11 repelling beads joined by 10 springs into a tree

Classical beads a to k move in three dimensions. Each of the springs ab, bc, bj, bk, cd, de, ef, eg, eh, ei has the energy r²/2, and each of the 55 pairs of beads adds 1/r, r being their distance. Springs can cross. Enclose the lowest energy E₀.

Bounds are rounded outwards (lower ones down, upper ones up), the best c down, and energies in other dimensions up. Unless stated otherwise, gaps come from the printed bounds, and shares of the gap are rounded so that they add up.

For any w > 0, 1/r ≥ m(w) − wr²/2 with m = (3/2)w^(1/3), and equality at w = 1/r³. Giving each pair a weight w leaves Σ m(w) plus a quadratic form in the positions, with the matrix Ω = L − L(w), where L is the springs' graph Laplacian and L(w) that of the weights. So Ω ⪰ 0 proves E₀ ≥ Σ m(w).

Equal weights. The degrees are 1, 4, 2, 2, 5, 1, 1, 1, 1, 1, 1, and det(λ − L) = λ(λ − 1)⁶(λ⁴ − 14λ³ + 63λ² − 92λ + 11). Its lowest nonzero root, 0.131, must cover the eigenvalue 11w of L(w), so w = 0.0119 (rounded down) and E₀ ≥ 18.83.

Paths. There are 10, 18, 8, 7, 12 pairs at graph distances D = 1, 2, 3, 4, 5. Try w = c/D³. By Cauchy–Schwarz a pair's r² is at most D times the sum of r² along a shortest path, so it loads each spring there by c/D², shared equally among such paths. The loads, divided by c, are
de: 1 + 5/4 + 5/9 + 7/16 + 12/25 = 3.7231
bc: 1 + 4/4 + 4/9 + 7/16 + 12/25 = 3.3619
cd: 1 + 2/4 + 8/9 + 7/16 + 12/25 = 3.3064
ef eg eh ei: 1 + 4/4 + 1/9 + 1/16 + 3/25 = 2.2936
ab bj bk: 1 + 3/4 + 1/9 + 1/16 + 4/25 = 2.0836
Loads up to 1 keep Ω ⪰ 0, so c ≈ 0.2686. The unrounded c gives m ≈ 0.9678, 0.4839, 0.3226, 0.2420, 0.1936 and E₀ ≥ 24.98. Testing Ω directly allows c = 0.3496, for 27.28.

Free weights. E is convex in the Gram matrix of the beads, so its minimum in 10 dimensions is easy to find, and its unrounded distances give the best w, here rounded down.
pairs | D | r | w | m | r in 3D
ab bj bk | 1 | 1.278 | 0.478 | 1.1728 | 1.28
bc | 1 | 1.629 | 0.231 | 0.9204 | 1.63
cd | 1 | 1.565 | 0.26 | 0.9574 | 1.57
de | 1 | 1.740 | 0.189 | 0.8608 | 1.74
ef eg eh ei | 1 | 1.336 | 0.419 | 1.1224 | 1.33–1.35
ac cj ck | 2 | 2.520 | 0.0625 | 0.5953 | 2.52
aj ak jk | 2 | 1.924 | 0.14 | 0.7789 | 1.92
bd | 2 | 3.194 | 0.0306 | 0.4692 | 3.20
ce | 2 | 3.305 | 0.0277 | 0.4539 | 3.31
df dg dh di | 2 | 2.567 | 0.0591 | 0.5843 | 2.44–2.69
fg fh fi gh gi hi | 2 | 2.016 | 0.122 | 0.7440 | 1.78–2.58
ad dj dk | 3 | 3.985 | 0.0158 | 0.3764 | 3.99
be | 3 | 4.934 | 0.00832 | 0.3039 | 4.94
cf cg ch ci | 3 | 4.010 | 0.0155 | 0.3740 | 3.86–4.16
ae ej ek | 4 | 5.676 | 0.00546 | 0.2641 | 5.68
bf bg bh bi | 4 | 5.583 | 0.00574 | 0.2686 | 5.42–5.74
af ag ah ai fj fk gj gk hj hk ij ik | 5 | 6.300 | 0.00399 | 0.2379 | 5.94–6.66
Ω has the diagonal 0.142, 2.273, 1.232, 1.237, 3.083, 0.123, 0.123, 0.123, 0.123, 0.142, 0.142, and exact elimination finds only the positive pivots 0.142, 0.358, 0.391, 0.250, 1.04, 0.0005, 0.0005, 0.0004, 0.0003, 0.001. So E₀ ≥ 30.24. Weights of 14 digits (<0.01 s) give 30.25, and with the best of 150 descents in 3D,
30.25 ≤ E₀ ≤ 30.39.

Relative to the upper bound, the gap is 38% with equal weights, 18% with paths, 10% with the best c and 0.46% with free weights. The relaxed optimum spans 6 dimensions (numerically), with Σx² = 77.1, 2.03, 2.03, 2.03, 1.85, 1.85 along its principal axes. The trial has Σx² = 77.3, 5.19, 4.57. Of the gap, from unrounded values, under 0.1% is the quadratic form Ω, and the tangents lose over 99.9%, led by the rows of fg (90.0%), df (4.5%) and af (2.9%). The best energies found in 1D (35.37) and in 2D (30.90) obey the same bound.